A quantum dot of ten unit cubes in three layers

Layer 1:
· · · ·
· · · ·
A B · ·

Layer 2:
· C · ·
· D E ·
F G H I

Layer 3:
· · · ·
· · · ·
· · J ·

Layers are stacked along z, with x to the right and y up the page. Bound the lowest eigenvalue λ of the continuum −∇² in the union of A to J, with ψ = 0 on its surface. Is the seven-point finite-difference eigenvalue a bound here?

Bounds are rounded outwards (lower ones down, upper ones up). Gaps come from the printed bounds.

Enlarging the dot lowers λ, so the enclosing 4×3×3 box gives λ ≥ π²(1/16 + 1/9 + 1/9) ≥ 2.810. The ball of the same volume 10, with a radius just under 1.3366, lies lower too (Faber–Krahn), so λ ≥ π²/1.3366² ≥ 5.524. Along a wall-to-wall chord of length ℓ, the kinetic energy is at least π²/ℓ² per unit probability. Summed over the axis-parallel chords through a point, 1/ℓ² is 1/16 + 1/9 + 1/4 = 61/144 in G; 1/16 + 1/4 + 1/4 = 9/16 in H; 1/16 + 1/4 + 1 = 21/16 in F; 1/9 + 1/4 + 1 = 49/36 in D; 1/4 + 1/4 + 1 = 3/2 in A, B and E; 1/16 + 1 + 1 = 33/16 in I; and no less in C and J. So λ ≥ 61π²/144 ≥ 4.180.

A plane section, which costs at least its own lowest level (certified separately), can replace two of the chords. Each cube then pays for its section and for the chord normal to it.

normal | sections and their lower bounds | a cheapest cube | λ ≥
x | BCDG 9.35; EHJ 9.58; AF 12.33; I 19.73 | G: 9.35 + π²/16 | 9.96
y | ABFGHIJ 4.65; DE 12.33; C 19.73 | G: 4.65 + π²/9 | 5.74
z | CDEFGHI 4.30; AB 12.33; J 19.73 | F: 4.30 + π²/4 | 6.76

The inscribed 2×1×2 box ABFG gives λ ≤ 3π²/2 ≤ 14.81. A better trial state mixes the normalized ground states of four boxes, each extended by zero: u₁ on ABFG (2×1×2, level 14.81), u₂ on DEGH (2×2×1, level 14.81), u₃ on CDG (1×3×1, level 20.84) and u₄ on HJ (1×1×2, level 22.21). Where they overlap, (∫uᵢuⱼ, ∫∇uᵢ·∇uⱼ) is (0.114, 0.283) for u₁u₂; (0.129, 0.779) for u₁u₃; (0.486, 6.54) for u₂u₃; (0.216, 1.61) for u₂u₄. These are rounded to the safe side, and ψ = 10u₁ + 10u₂ + u₃ + u₄ has ∫ψ² ≥ 241.42 and ∫|∇ψ|² ≤ 3240.23, so λ ≤ 13.43.

Hersch's method gives each shared face its own number p, and adds p∫ψ² over that face to the energy on one side and −p∫ψ² on the other, which changes nothing in total. Each cube then separates into intervals with these Robin coefficients at their ends (∞ at walls), and λ is at least the lowest cube's level. The table gives each interval's two coefficients and its ground state, with rounded constants and coordinates measured within the cube, and adds up the exact levels, each rounded down.

cube | x ends: ground state | y | z | level ≥
A | (∞, −1.2): sinh(0.790x) | (∞, ∞): sin(πy) | (∞, −0.3): sin(1.35z) | −0.63 + 9.86 + 1.82 = 11.05
B | (1.2, ∞): sin(2.09(1−x)) | (∞, ∞): sin(πy) | (∞, −1.8): sinh(1.68z) | 4.37 + 9.86 − 2.82 = 11.41
C | (∞, ∞): sin(πx) | (−2.9, ∞): sinh(2.88(1−y)) | (∞, ∞): sin(πz) | 9.86 − 8.31 + 9.86 = 11.41
D | (∞, 0.3): sin(1.74x) | (−1.4, 2.9): sinh(1.33(1−y) + 0.50) | (∞, ∞): sin(πz) | 3.03 − 1.77 + 9.86 = 11.12
E | (−0.3, ∞): sin(1.35(1−x)) | (−1.2, ∞): sinh(0.790(1−y)) | (∞, ∞): sin(πz) | 1.82 − 0.63 + 9.86 = 11.05
F | (∞, −1.5): sinh(1.29x) | (∞, ∞): sin(πy) | (0.3, ∞): sin(1.74(1−z)) | −1.66 + 9.86 + 3.03 = 11.23
G | (1.5, 0.4): cos(1.21x − 0.89) | (∞, 1.4): sin(2.15y) | (1.8, ∞): sin(2.25(1−z)) | 1.46 + 4.61 + 5.04 = 11.11
H | (−0.4, 2.9): sin(0.845(1−x) + 0.28) | (∞, 1.2): sin(2.09y) | (∞, 2.9): sin(2.44z) | 0.71 + 4.37 + 5.96 = 11.04
I | (−2.9, ∞): sinh(2.88(1−x)) | (∞, ∞): sin(πy) | (∞, ∞): sin(πz) | −8.31 + 9.86 + 9.86 = 11.41
J | (∞, ∞): sin(πx) | (∞, ∞): sin(πy) | (−2.9, ∞): sinh(2.88(1−z)) | 9.86 + 9.86 − 8.31 = 11.41

Hence λ ≥ 11.04, set by H, which beats the planes' 9.96. Subdividing tightens this. Each row below uses the optimal p on its grid for the lower bound, and Rayleigh–Ritz with piecewise triquadratic functions for the upper one. Graded parts grow as 1:3:5 from both ends.

parts per side | numbers p | functions | lower | upper | gap/upper | time
1 | 11 | 23 | 11.14 | 12.76 | 13% | 7 ms
2 equal | 164 | 375 | 11.60 | 12.54 | 7.5% | 20 ms
4 equal | 1616 | 3983 | 11.98 | 12.43 | 3.6% | 0.3 s
4 graded | 1616 | 3983 | 12.09 | 12.40 | 2.5% | 0.3 s
6 graded | 5796 | 14663 | 12.22 | 12.38 | 1.3% | 1.8 s

On a box, the seven-point Laplacian always underestimates λ. On this region it gives, in floating point:

spacing | inner points | eigenvalue | verdict
1/2 | 23 | 11.73 | too low
1/3 | 128 | 12.32 | inside the enclosure
1/4 | 375 | 12.46 | too high
1/6 | 1535 | 12.50 | too high
1/8 | 3983 | 12.48 | too high

It errs on both sides, so it is no bound of either kind.